Consistent marginals for the spin-1 XY J₁–J₂ chain

Each site n ∈ ℤ has a spin Sₙ of length 1 (ħ = 1), and

H = Σₙ [−SˣₙSˣₙ₊₁ − 0.5 (SʸₙSʸₙ₊₁ + SʸₙSʸₙ₊₂) − SˣₙSˣₙ₊₂].

Bound the ground-state energy per site, e, by requiring a cluster's density matrix to look translation invariant.

Gaps and percentages come from the printed, rounded numbers, unless stated otherwise.

On S₁S₂S₃, sharing each term equally among its copies gives

K = −(1/2) (Sˣ₁Sˣ₂ + Sˣ₂Sˣ₃ + Sʸ₁Sʸ₃) − (1/4) (Sʸ₁Sʸ₂ + Sʸ₂Sʸ₃) − Sˣ₁Sˣ₃,

whose translates add up to H. The sectors of K begin at −2.047 for even parity of the number of steps down from all spins up and −2.066964 for odd. The lowest is a root of 16λ⁴ + 24λ³ − 32λ² − 24λ + 7. So e ≥ −2.06697 (bounds are verified and rounded outwards). Averaged over translations, the true state has the same reduced density matrix (marginal) on S₁S₂ and S₂S₃, and minimizing ⟨K⟩ under that condition raises the bound to −2.06383. To see what matters, each row below requires one more operator to have the same mean on all its copies in the cluster. Each was picked for its gain and simplicity, from up to 13 tried at that step. Any last rows that gained almost nothing are left out.

operator | copies' means in the previous optimal density matrix | e ≥ | part of the full gain so far
(Sˣₙ)² | 0.965, 0.977, 0.965 | −2.06398 | 95%
(Sᶻₙ)² | 0.487, 0.478, 0.487 | −2.06383 | 100%

The multipliers of these conditions add terms that cancel between translates. Rounded, they give the certificate

K′ = −0.5 Sˣ₁Sˣ₂ − 0.5 Sˣ₂Sˣ₃ − 0.25 Sʸ₁Sʸ₂ − 0.25 Sʸ₂Sʸ₃ − Sˣ₁Sˣ₃ − 0.5 Sʸ₁Sʸ₃ − 0.25 (Sˣ₁)² + 0.5 (Sˣ₂)² − 0.25 (Sˣ₃)².

The multiplier of (Sᶻₙ)² rounds to zero. The sectors of K′ begin at −2.042 for even parity and −2.06399 for odd. The lowest is a root of 16λ⁴ + 20λ³ − 42λ² − 22λ + 19. So e ≥ −2.06399. The last row's −2.06383 uses the multipliers before rounding, in a separate certificate.

On S₁…S₄, equal shares give −2.04082, and equal marginals on S₁S₂S₃ and S₂S₃S₄ give −2.03861.

operator | copies' means in the previous optimal density matrix | e ≥ | part of the full gain so far | lost if only this row is dropped (from unrounded values)
SˣₙSˣₙ₊₁ | 0.970, 0.966, 0.970 | −2.03917 | 75% | 94%
(Sᶻₙ)² | 0.482, 0.498, 0.498, 0.482 | −2.03872 | 95% | 21%
SʸₙSʸₙ₊₁ | 0.072, 0.077, 0.072 | −2.03867 | 97% | 2%

Rounded, the multipliers of these conditions give

K″ = 0.12 Sˣ₁Sˣ₂ − 1.24 Sˣ₂Sˣ₃ + 0.12 Sˣ₃Sˣ₄ − 0.18 Sʸ₁Sʸ₂ − 0.14 Sʸ₂Sʸ₃ − 0.18 Sʸ₃Sʸ₄ − 0.5 Sˣ₁Sˣ₃ − 0.5 Sˣ₂Sˣ₄ − 0.25 Sʸ₁Sʸ₃ − 0.25 Sʸ₂Sʸ₄ − 0.02 (Sᶻ₁)² + 0.02 (Sᶻ₂)² + 0.02 (Sᶻ₃)² − 0.02 (Sᶻ₄)².

The sectors of K″ begin at −2.03871 for even parity and −2.035 for odd. So e ≥ −2.03871. The last row's −2.03867 uses the multipliers before rounding, and the full −2.03861 uses all the conditions, in separate certificates.

Matrix-product states of bond dimension χ give e ≤ −2.0180 (χ = 2) and −2.0207 (χ = 4 to 32). The best product state found has −2.0000, so the correlation energy is about 0.0207. The table's three lower bounds impose no condition, equal means for the terms of H, and equal marginals. The gap from the third to −2.0207 is given relative to the correlation energy.

cluster | states | no condition | terms of H | marginals | gap | time
S₁S₂S₃ | 27 | −2.06697 | −2.06697 | −2.06383 | 208% | 0.4 s
S₁…S₄ | 81 | −2.04082 | −2.03914 | −2.03861 | 87% | 0.06 s
S₁…S₅ | 243 | −2.032 | −2.0245 | −2.0239 | 15% | 1 s

Hence −2.0239 ≤ e ≤ −2.0207. The lower bound comes from the marginals on S₁…S₅, by a separate certificate that is not printed. On S₁…S₅, operators outside H close 16% of the gap left at −2.0245.

uncertified mean | optimum on 3 spins | on 5 | trial state
SˣₙSˣₙ₊₁ | 0.951 | 0.983 | 0.988
SʸₙSʸₙ₊₁ | 0.161 | 0.058 | 0.048
SˣₙSˣₙ₊₂ | 0.951 | 0.983 | 0.987
SʸₙSʸₙ₊₂ | 0.161 | 0.058 | 0.044
(Sˣₙ)² | 0.969 | 0.990 | 0.993
(Sᶻₙ)² | 0.485 | 0.497 | 0.498

The optimum has entropy under 0.01 bits on S₁S₂S₃ but 1.17 on S₁S₂, a drop that no translation-invariant state can have. On S₁…S₅ the drop is 1.1 bits.

With coefficient g on O = SʸₙSʸₙ₊₁ + SʸₙSʸₙ₊₂, equal marginals within S₁…S₄ and freshly optimized trial states with χ ≤ 16 give:

g | e ≥ | e ≤ | product state | gap | ⟨O⟩ at the optimum | in the trial state
−0.25 | −2.0082 | −2.0047 | −2.0000 | 74% | 0.070 | 0.039
−0.5 | −2.03861 | −2.0207 | −2.0000 | 87% | 0.188 | 0.092
−0.75 | −2.116 | −2.053 | −2.000 | 119% | 0.481 | 0.178
−1 | −2.315 | −2.125 | −2.000 | 152% | 1.157 | 0.706
−1.5 | −3.123 | −3.059 | −3.000 | 108% | 1.850 | 1.945